The ground-state spin of spins 1/2 and 5/2 on a pair of butterflies sharing a body site

Sites 1, 2, 3 have spin s = 1/2; sites 4, 5, 6, 7 have spin s = 5/2. H = Σ J Sᵢ·Sⱼ over 10 bonds:
J = 4 on 1–4, 1–5, 2–4, 2–5, 2–6, 2–7, 3–6, 3–7
J = 1 on 1–2, 2–3
Without diagonalizing, which total spin from 1/2 to 23/2 has the least energy E(S)? M is the total Sᶻ.

Bounds are rounded outwards (lower ones down, upper ones up). Differences and the percentage come from the printed bounds.

Lieb–Mattis fails on the loop 1–2–4–1, with its 3 antiferromagnetic bonds. A best collinear state turns 4, 5, 6, 7 down and frustrates 1–2, 2–3, for an energy −40.5 + 2×0.5 = −39.5 and |M| = 17/2.

S(A) sums the spins on the sites A, and a ⊗ b → c gives the sizes of two spins and of their sum. In a coupled state Sᵢ acts as gᵢS(A) (projection theorem), with g = 1 at first. Joining A to B adds the energy K times the product S(A)·S(B), where K = Σ J gᵢgⱼ over the bonds between them:
  Align S(4,5) to 5: g = 1/2.
  Align S(6,7) to 5: g = 1/2.
  S₁ with S(4,5), 1/2 ⊗ 5 → 9/2: product (24.75 − 0.75 − 30)/2 = −3, K = 2×4×(1/2) = 4, energy −12; g scales by (0.75 − 3)/24.75 = −1/11 and 12/11.
  S₃ with S(6,7), 1/2 ⊗ 5 → 9/2: product (24.75 − 0.75 − 30)/2 = −3, K = 2×4×(1/2) = 4, energy −12; g scales by (0.75 − 3)/24.75 = −1/11 and 12/11.
  S(1,4,5) with S(3,6,7), 9/2 ⊗ 9/2 → 9: product (90 − 24.75 − 24.75)/2 = 20.25, K = 0, energy 0; g scales by 1/2 and 1/2.
  S(1,3…7) with S₂, 9 ⊗ 1/2 → 17/2: product (80.75 − 90 − 0.75)/2 = −5, K = 2×1×(−1/22) + 4×4×(3/11) = 47/11, energy −235/11.
So min E ≤ −2×12 − 235/11 = −499/11, with S = 17/2. A matrix-product state certifies E(17/2) ≤ −45.372. Any sector with a lower bound above that is out.

Split H − 21M into solvable pieces, whose minima add up to a lower bound. M′ is a piece's own M:
  2 S₁·S(4,5) − 11M′ is least at 1/2 ⊗ 5 → 9/2: 2×(−3) − 11×(9/2) = −55.5; likewise S₃·S(6,7)
  2 S₂·S(4,5,6,7) − 1.25M′ is least at 1/2 ⊗ 10 → 19/2: 2×(−5.5) − 1.25×(19/2) = −22.875
  0.25 S(1,2,4)² − 1.25M′ is least at spin 3/2: 0.25×3.75 − 1.25×(3/2) = −0.9375; likewise S(1,2,5)², S(2,3,6)² and S(2,3,7)²
  1.5 S(1,2)·S(4,5) − 7.5M′ is least at 1 ⊗ 5 → 4: 1.5×(−6) − 7.5×4 = −39; likewise S(2,3)·S(6,7)
Bonds in several pieces get their full J: 2×0.5 = 1 on 1–2; 2 + 1.5 + 0.5 = 4 on 1–4, 2–4 (and bonds equivalent by symmetry). The pieces' fields total 11 + 7.5 + 2×1.25 = 21 on 1, 3…7; 2×7.5 + 5×1.25 = 21.25 on 2. The field in excess on single spins costs at most 0.25×(1/2) = 0.125. Subtract the squares' s(s+1) terms, 10.25. The sum is −2×55.5 − 22.875 − 4×0.9375 − 2×39 − 0.125 − 10.25 = −226, so at M = S, E(S) ≥ −226 + 21S. That reaches −45.372 at S ≈ 8.60, and excludes S ≥ 19/2.

A moment bound minimizes ⟨H⟩ requiring only ⟨O†O⟩ ≥ 0 for spin polynomials O of a given degree (at degree 3, scalars and vectors on connected sites), and that S² acts as S(S+1) in the moments used. Optimality adds two facts about a sector's lowest state: ⟨[H, Sᵢ·Sⱼ×Sₖ]⟩ = 0, and ⟨[O, [H, O]]⟩ ≥ 0 for O = Σ c Sᵢ·Sⱼ. Certified bounds on E(S) (costs are for S = 17/2), with a dash where one wasn't run:
S | multiplets | degree 1 (7 moments, <0.1 s) ≥ | degree 2 (43, <0.1 s) ≥ | + optimality (43, 0.1 s) ≥ | + degree 3 (84, 0.2 s) ≥ | trial ≤
1/2 | 78 | −48.077 | −28.360 | – | – | –
3/2 | 138 | −52.242 | −30.493 | – | – | –
5/2 | 174 | −56.210 | −32.618 | – | – | –
7/2 | 186 | −60.130 | −34.743 | – | – | –
9/2 | 174 | −64.029 | −36.869 | – | – | –
11/2 | 142 | −67.914 | −38.995 | – | – | –
13/2 | 102 | −71.790 | −41.122 | – | – | –
15/2 | 66 | −75.659 | −43.248 | −43.246 | −43.245 | −43.244
17/2 | 38 | −79.521 | −45.374 | −45.373 | −45.373 | −45.372
19/2 | 18 | −65.461 | −24.355 | −24.262 | −24.082 | −24.081
The spins not listed are already excluded.

Degree 1 removes none; degree 2 removes S = 1/2 to 15/2. E(17/2) is enclosed to 0.001 (0.0022% of 45.372). So the ground state has S = 17/2, as the collinear state suggests. The lowest level of another spin lies between −43.245 + 45.372 = 2.127 and −43.244 + 45.373 = 2.129 higher.

Uncertified mean ⟨Sᶻᵢ⟩ at M = S = 17/2 in the last relaxation (trial state in brackets): −0.41 (−0.41) on {1,3}, −0.45 (−0.45) on {2}, 2.44 (2.44) on {4,5,6,7}. Over all sites they add up to M, apart from rounding.